Weighted clusters for the spin-1/2 XXZ model on a partly diamond-decorated star lattice, J = (1, 1, 1), Δ = 2

Spins 1/2 sit on the infinite star lattice with each bond of one kind replaced by a bonded pair of sites, each joined to both its ends. Its 2D cell has twelve sites (A1 to A6, B1 to B6), and A5(−1,0) is A5 shifted by (−1,0) cells. Each cell's 21 bonds form three symmetry classes:
class 1, J₁ = 1: A1–A2, A1–A3, A2–A3, A4–A5(−1,0), A4–A6(−1,1), A5–A6(0,1) (original bonds, making triangles)
class 2, J₂ = 1: A1–B5, A1–B6, A2–B1, A2–B2, A3–B3, A3–B4, A4–B3, A4–B4, A5–B1, A5–B2, A6–B5, A6–B6 (making squares)
class 3, J₃ = 1: B1–B2, B3–B4, B5–B6 (making dimers)
H = Σ J (SˣᵢSˣⱼ + SʸᵢSʸⱼ + Δ SᶻᵢSᶻⱼ) counts each bond once, with Δ = 2 and ħ = 1. Bound the ground-state energy per site, e.

Bounds are rounded outwards (lower ones down, upper ones up). Gaps and percentages come from the printed numbers.

Let t₁, t₂, t₃ be the means of ⟨SˣSˣ + SʸSʸ⟩ over each class and z₁, z₂, z₃ those of ⟨SᶻSᶻ⟩ over each class. Then e = 0.5 t₁ + t₂ + 0.25 t₃ + z₁ + 2z₂ + 0.5 z₃. One bond splits by its total Sᶻ, with levels −1, 0, 0.5. Term by term, e ≥ −(7/4) × 1 = −1.7500.

Any state bounds e from above. These repeat a unit along the given cell vectors, perhaps with commuting or disjoint gates on top, so that interval arithmetic can evaluate them on the infinite lattice.
optimized unit | repeated by | e ≤
twelve unentangled spins | (1,0) (0,1) | −0.4583
twelve spins with 21 commuting gates exp(−iθSᶻSᶻ), one a bond, in local axes | (1,0) (0,1) | −0.5739
two 12-site clusters | (1,0) (1,−2) | −0.6166
two 12-site clusters joined by two 3-site gates | (1,0) (1,−2) | −0.6213

For Anderson's cluster bound, spread one cell's total couplings, 6 for t₁, 12 for t₂, 3 for t₃, 12 for z₁, 24 for z₂ and 6 for z₃, over the matching terms in a cluster, to make an operator W. Averaged over its symmetry copies, ⟨W⟩ = 12e in the ground state, so e ≥ λ/12 for its lowest eigenvalue λ. The weights can be tuned, and other terms added with weights that cancel over equivalent places, since neither changes that average. These are six of 42 clusters tried with tuned weights, each the best trade-off of bound and simplicity in its size range, except V, picked as a weaker contrast:
I, A1 with its four neighbours and one further site: A1, B5, B6, A6, A2, A3
II, a class-3 bond with its two neighbours and four further sites: B1, B2, A2, A5, A1, A3, A4(1,0), A6(0,1)
III, A1 with its four neighbours and five further sites: A1, B5, B6, A6, A2, A3, B1, B2, B3, B4
IV, a class-1 triangle with its six neighbours and three further sites: A1, A2, A3, B1, B2, B3, B4, B5, B6, A4, A5, A6
V, B1 with its three neighbours and eight further sites: B1, B2, A2, A5, A1, A3, A4(1,0), A6(0,1), B3, B5, B3(1,0), B5(0,1)
VI, A1 with its four neighbours and nine further sites: A1, B5, B6, A6, A2, A3, B1, B2, B3, B4, A4, A5, A5(0,−1), A4(1,−1)

The table has certified lower bounds on e, with the number of free weights in brackets. The gap is from a row's best bound to the best trial state's energy, relative to that energy's magnitude, 0.6213.
cluster | sites | bonds by class | equal weights | tuned weights | added pair terms | added four-site terms | gap | seconds
I | 6 | 3+4+1 | −0.7544 | −0.6598 (4) | none free | −0.6598 (5) | 6.2% | 0.4
II | 8 | 6+4+1 | −0.7544 | −0.6554 (2) | none free | none free | 5.5% | 1
III | 10 | 3+8+3 | −0.6624 | −0.6512 (8) | −0.6490 (16) | not run | 4.5% | 1
IV | 12 | 3+12+3 | −0.6706 | −0.6490 (2) | none free | −0.6490 (3) | 4.5% | 1
V | 12 | 6+8+1 | −0.8176 | −0.6534 (6) | −0.6504 (14) | not run | 4.7% | 2
VI | 14 | 6+12+3 | −0.6979 | −0.6461 (14) | −0.6457 (38) | not run | 3.9% | 16
On VI, tuned weights close 68% of the gap from −0.6979 and added pair terms 0.52%. The 10 sites of III beat the 12 of V by 0.0014.

Number the sites of IV from 1 to 12. Each row's terms share its weight evenly.
for | terms | equal weight | mean in a ground state of that W | tuned weight
t₁ | 1–2, 1–3, 2–3 | 6 | −0.106 | 6
t₂ | 1–8, 1–9, 2–4, 2–5, 3–6, 3–7 | 6 | −0.254 | 10.9
t₂ | 4–11, 5–11, 6–10, 7–10, 8–12, 9–12 | 6 | −0.307 | 1.1
t₃ | 4–5, 6–7, 8–9 | 3 | 0.128 | 3
z₁ | 1–2, 1–3, 2–3 | 12 | −0.074 | 12
z₂ | 1–8, 1–9, 2–4, 2–5, 3–6, 3–7 | 12 | −0.170 | 23.4
z₂ | 4–11, 5–11, 6–10, 7–10, 8–12, 9–12 | 12 | −0.186 | 0.6
z₃ | 4–5, 6–7, 8–9 | 6 | 0.122 | 6
Equal weights let t₂ be −0.307 on 4–11 but −0.254 on the equivalent 1–8. Tuning gives these two terms the weights 0.18 and 1.8, and both means become −0.275 in a mixture of the tuned W's lowest states. For total Sᶻ = 0, 1, 2, 3, 4, W's lowest levels are −7.7874, −7.6384, −7.4217, −6.8093, −3.5717, and no other sector goes below the least of them. With these rounded weights, interval Cholesky factorization proves W ≥ −7.7874, so e ≥ −0.6490.

The best lower bound is the table's entry for VI with added pair terms, whose certificate isn't printed. So −0.6457 ≤ e ≤ −0.6213, which is 0.1630 to 0.1874 below the unentangled state's −0.4583. Diagonalizing 12 sites with periods (1,0) (0,1) gives an uncertified −0.6489, which the lower bound rules out for the infinite lattice.
uncertified mean | optimum of cluster VI | best trial state | difference × coefficient in e
t₁ | −0.0662 | −0.0525 | 0.0069
t₂ | −0.2738 | −0.2577 | 0.0161
t₃ | 0.1187 | 0.1078 | −0.0027
z₁ | −0.0635 | −0.0528 | 0.0107
z₂ | −0.1852 | −0.1913 | −0.0122
z₃ | 0.1313 | 0.1422 | 0.0055
The last column adds up to 0.0243, which differs from cluster VI's gap of 0.0244 owing to rounding.

Retuning cluster IV, without added terms, at other values of Δ gives these bounds, beside some of its uncertified means:
Δ | e ≥ | z₁ | z₂ | z₃
0.5 | −0.4011 | −0.03 | −0.14 | 0.06
1 | −0.4765 | −0.05 | −0.16 | 0.08
1.5 | −0.5595 | −0.06 | −0.17 | 0.11
2.5 | −0.7435 | −0.07 | −0.20 | 0.15
3 | −0.8419 | −0.07 | −0.20 | 0.17
4 | −1.0465 | −0.08 | −0.22 | 0.19
Used as a trial state at another Δ, the original ground state has energy e + (0.5 z₁ + z₂ + 0.25 z₃)(Δ − 2), which can't be below that row's bound. Since e ≤ −0.6213, Δ = 4 gives 0.5 z₁ + z₂ + 0.25 z₃ ≥ (−1.0465 + 0.6213)/2 ≥ −0.213 and Δ = 0.5 gives 0.5 z₁ + z₂ + 0.25 z₃ ≤ (−0.4011 + 0.6213)/(−1.5) ≤ −0.146.